Particular solutions in a convex hexagon

The vertices are A(0, 0), B(2, 0), C(4, 2), D(3, 3), E(1, 4) and F(0, 1), anticlockwise. Enclose the lowest eigenvalues of the continuum −∇² with hard walls.

Bounds are rounded outwards (lower ones down, upper ones up), and the relative error ε is rounded up.

In polar coordinates about a corner, with θ = 0 on the next side and continuous across the polygon, write [ν] = J_ν(1.43r) sin νθ. If ν is a multiple of 180°/angle, this vanishes on both adjacent sides. The sum u of the terms below solves −∇²u = 1.43²u exactly, and is fitted to be small on the walls. Every fit starts from an accurate finite-element estimate of the level.

corner | angle | terms | r, θ at (1.8, 1.8) | value there
A | 90° | −1.57[2] − 0.32[4] | 2.546, 45.0° | −0.688
B | 135° | 1.55[4/3] + 0.66[8/3] − 0.81[4] | 1.811, 51.3° | 0.920
C | 90° | −0.52[2] | 2.209, 50.2° | −0.248
D | 161.57° | 0.86[1.114] + 0.54[2.228] − 0.95[3.342] | 1.697, 71.6° | 0.637
E | 81.87° | −0.67[2.199] | 2.341, 38.4° | −0.316
F | 161.57° | 0.63[1.114] − 1.27[2.228] − 0.89[3.342] | 1.970, 114.0° | 0.694

side | u at its midpoint, corner by corner | proved bound on its size along the side
AB | 0.0014 + 0.0846 + 0.0458 − 0.1338 = −0.0020 | 0.0050
BC | −0.3062 − 0.0556 − 0.0471 + 0.4012 = −0.0077 | 0.0100
CD | 0.3340 − 0.0109 − 0.0419 − 0.2792 = 0.0020 | 0.0095
DE | 0.3642 − 0.1494 − 0.0653 − 0.1497 = −0.0002 | 0.013
EF | −0.2127 + 0.1571 − 0.0136 + 0.0618 = −0.0074 | 0.013
FA | −0.0044 + 0.1029 − 0.0931 − 0.0039 = 0.0015 | 0.0092

On the disc of radius 1.4 about (1.8, 1.8), the angular mean of u is 0.999 J₀(1.43r), whose square integrates to 0.999²π×1.4²(J₀² + J₁²), with J₀ = 0.223 and J₁ = 0.577 at the rim. So ‖u‖ ≥ 1.53. Then ε = (wall maximum)√area/‖u‖ ≤ 0.013√10/1.53 ≤ 0.027, and Moler–Payne puts a level between 1.43²/(1 ± ε), in [1.99, 2.11]. It is λ₁, since finite elements prove λ₂ ≥ 4.40. Longer sums, with the wavenumber refitted, give:

terms | relative error ε | lower | upper | time
16 | 0.016 | 2.002 | 2.068 | 0.2 s
24 | 0.00044 | 2.0345 | 2.0364 | 0.2 s
32 | 2.0×10⁻⁵ | 2.035428 | 2.035511 | 0.3 s
40 | 2.7×10⁻⁶ | 2.035464 | 2.035476 | 0.4 s
48 | 9.4×10⁻⁷ | 2.0354676 | 2.0354715 | 0.4 s

With one corner left out and all 32 terms placed at the others, ε is 0.023 without B (ν = 4/3), 0.020 without D (ν = 1.114), 0.014 without F (ν = 1.114), 0.00075 without E (ν = 2.199), 2.9×10⁻⁵ without C (ν = 2) and 2.5×10⁻⁵ without A (ν = 2).

Higher levels are enclosed in the same way, and numbered by finite-element bounds on their neighbours.

level | the one before ≤ | the next ≥ | ε, 48 terms | enclosure
2 | 2.04 | 5.48 | 1.2×10⁻⁶ | 4.440087 to 4.440098
3 | 4.45 | 7.91 | 1.4×10⁻⁶ | 5.542376 to 5.542393
4 | 5.55 | 8.65 | 4.9×10⁻⁶ | 8.040241 to 8.040320